Power iteration with two-sided bounds for Rydberg atoms with blockade on a wheel with eight spokes

The bonds ⟨ij⟩ are 1–2, 1–8, 1–9, 2–3, 2–9, 3–4, 3–9, 4–5, 4–9, 5–6, 5–9, 6–7, 6–9, 7–8, 7–9, 8–9. Each atom is 0 or 1 (excited, at energy δ), and bonded atoms are never both excited. Each allowed flip has amplitude −g. Enclose the lowest eigenvalue E₀ for
  (a) g = 3; δ = −2
  (b) g = 1; δ = 0
  (c) g = 1 on site 9 and 2 elsewhere; δ = −3 on site 9 and 0 elsewhere

Bounds are rounded outwards (lower ones down, upper ones up). Percentages come from the rounded numbers as printed.

(a) No off-diagonal element is positive, so by Perron–Frobenius some ground state is nonnegative and has every symmetry. Up to the site permutations (1 2 3 4 5 6 7 8) and (1 3)(4 8)(5 7), the amplitudes (with their weights) are ψ₁ on 000000000 (1), ψ₂ on 100000000 (8), ψ₃ on 000000001 (1), ψ₄ on 101000000 (8), ψ₅ on 100100000 (8), ψ₆ on 100010000 (4), ψ₇ on 101010000 (8), ψ₈ on 101001000 (8), ψ₉ on 101010100 (2). The weight w counts the configurations that share an amplitude. H is symmetric for the squared norm Σ wψ², and ⟨H⟩ = Σ wψ(Hψ)/Σ wψ². On the amplitudes, H acts as
  (Hψ)₁ = −24ψ₂ − 3ψ₃
  (Hψ)₂ = −3ψ₁ − 2ψ₂ − 6ψ₄ − 6ψ₅ − 3ψ₆
  (Hψ)₃ = −3ψ₁ − 2ψ₃
  (Hψ)₄ = −6ψ₂ − 4ψ₄ − 6ψ₇ − 3ψ₈
  (Hψ)₅ = −6ψ₂ − 4ψ₅ − 6ψ₈
  (Hψ)₆ = −6ψ₂ − 4ψ₆ − 6ψ₇
  (Hψ)₇ = −6ψ₄ − 3ψ₆ − 6ψ₇ − 3ψ₉
  (Hψ)₈ = −3ψ₄ − 6ψ₅ − 6ψ₈
  (Hψ)₉ = −12ψ₇ − 8ψ₉

For any positive ψ, E₀ lies between the least and the greatest ratio Hψ/ψ (Collatz–Wielandt), taken entry by entry. A well-chosen constant minus H amplifies the ground state, at least for the first few steps. Apply 3 − H repeatedly, removing common factors. Each row gives valid bounds, rounded outwards, with the first entry that sets each, and the best are kept:
ψ | Hψ | least ratio | greatest ratio
(1, 1, 1, 1, 1, 1, 1, 1, 1) | (−27, −20, −5, −19, −16, −16, −18, −15, −20) | −27.0000 (ψ₁) | −5.0000 (ψ₃)
(30, 23, 8, 22, 19, 19, 21, 18, 23) | (−576, −439, −106, −406, −322, −340, −384, −288, −436) | −19.2000 (ψ₁) | −13.2500 (ψ₃)
(666, 508, 130, 472, 379, 397, 447, 342, 505) | (−12582, −9311, −2258, −8644, −6616, −7318, −8220, −5742, −9404) | −18.8919 (ψ₁) | −16.7894 (ψ₈)
The last ψ has ⟨H⟩ = −165436368/9131038 ≤ −18.1180.

Hence −18.8919 ≤ E₀ ≤ −18.1180, a gap of 7.6% of the trial energy's depth below the best unsymmetrized configuration (at −8). Numerically (uncertified) E₀ ≈ −18.1610, so the lower bound has 94% of the slack.

(b) Now
  (Hψ)₁ = −8ψ₂ − ψ₃
  (Hψ)₂ = −ψ₁ − 2ψ₄ − 2ψ₅ − ψ₆
  (Hψ)₃ = −ψ₁
  (Hψ)₄ = −2ψ₂ − 2ψ₇ − ψ₈
  (Hψ)₅ = −2ψ₂ − 2ψ₈
  (Hψ)₆ = −2ψ₂ − 2ψ₇
  (Hψ)₇ = −2ψ₄ − ψ₆ − ψ₉
  (Hψ)₈ = −ψ₄ − 2ψ₅
  (Hψ)₉ = −4ψ₇

Apply −H repeatedly:
ψ | Hψ | least ratio | greatest ratio
(1, 1, 1, 1, 1, 1, 1, 1, 1) | (−9, −6, −1, −5, −4, −4, −4, −3, −4) | −9.0000 (ψ₁) | −1.0000 (ψ₃)
(9, 6, 1, 5, 4, 4, 4, 3, 4) | (−49, −31, −9, −23, −18, −20, −18, −13, −16) | −9.0000 (ψ₃) | −4.0000 (ψ₉)
(49, 31, 9, 23, 18, 20, 18, 13, 16) | (−257, −151, −49, −111, −88, −98, −82, −59, −72) | −5.4445 (ψ₃) | −4.5000 (ψ₉)
(257, 151, 49, 111, 88, 98, 82, 59, 72) | (−1257, −753, −257, −525, −420, −466, −392, −287, −328) | −5.2449 (ψ₃) | −4.5555 (ψ₉)
The last ψ has ⟨H⟩ = −2629666/541802 ≤ −4.8535.

Hence −5.2449 ≤ E₀ ≤ −4.8535, a gap of 8.1% of the trial energy's depth below the best unsymmetrized configuration (at 0). Numerically E₀ ≈ −4.8571, so the lower bound has over 99% of the slack.

(c) Now
  (Hψ)₁ = −16ψ₂ − ψ₃
  (Hψ)₂ = −2ψ₁ − 4ψ₄ − 4ψ₅ − 2ψ₆
  (Hψ)₃ = −ψ₁ − 3ψ₃
  (Hψ)₄ = −4ψ₂ − 4ψ₇ − 2ψ₈
  (Hψ)₅ = −4ψ₂ − 4ψ₈
  (Hψ)₆ = −4ψ₂ − 4ψ₇
  (Hψ)₇ = −4ψ₄ − 2ψ₆ − 2ψ₉
  (Hψ)₈ = −2ψ₄ − 4ψ₅
  (Hψ)₉ = −8ψ₇

Apply −1 − H repeatedly:
ψ | Hψ | least ratio | greatest ratio
(1, 1, 1, 1, 1, 1, 1, 1, 1) | (−17, −12, −4, −10, −8, −8, −8, −6, −8) | −17.0000 (ψ₁) | −4.0000 (ψ₃)
(16, 11, 3, 9, 7, 7, 7, 5, 7) | (−179, −110, −25, −82, −64, −72, −64, −46, −56) | −11.1875 (ψ₁) | −8.0000 (ψ₉)
(163, 99, 22, 73, 57, 65, 57, 41, 49) | (−1606, −976, −229, −706, −560, −624, −520, −374, −456) | −10.4091 (ψ₃) | −9.1219 (ψ₈)
The last ψ has ⟨H⟩ = (−261778 − 772992 − 5038 − 412304 − 255360 − 162240 − 237120 − 122672 − 44688)/(26569 + 78408 + 484 + 42632 + 25992 + 16900 + 25992 + 13448 + 4802) ≤ −9.6680.

Hence −10.4091 ≤ E₀ ≤ −9.6680, a gap of 11% of the trial energy's depth below the best unsymmetrized configuration (at −3). Numerically E₀ ≈ −9.6805, so the lower bound has 98% of the slack.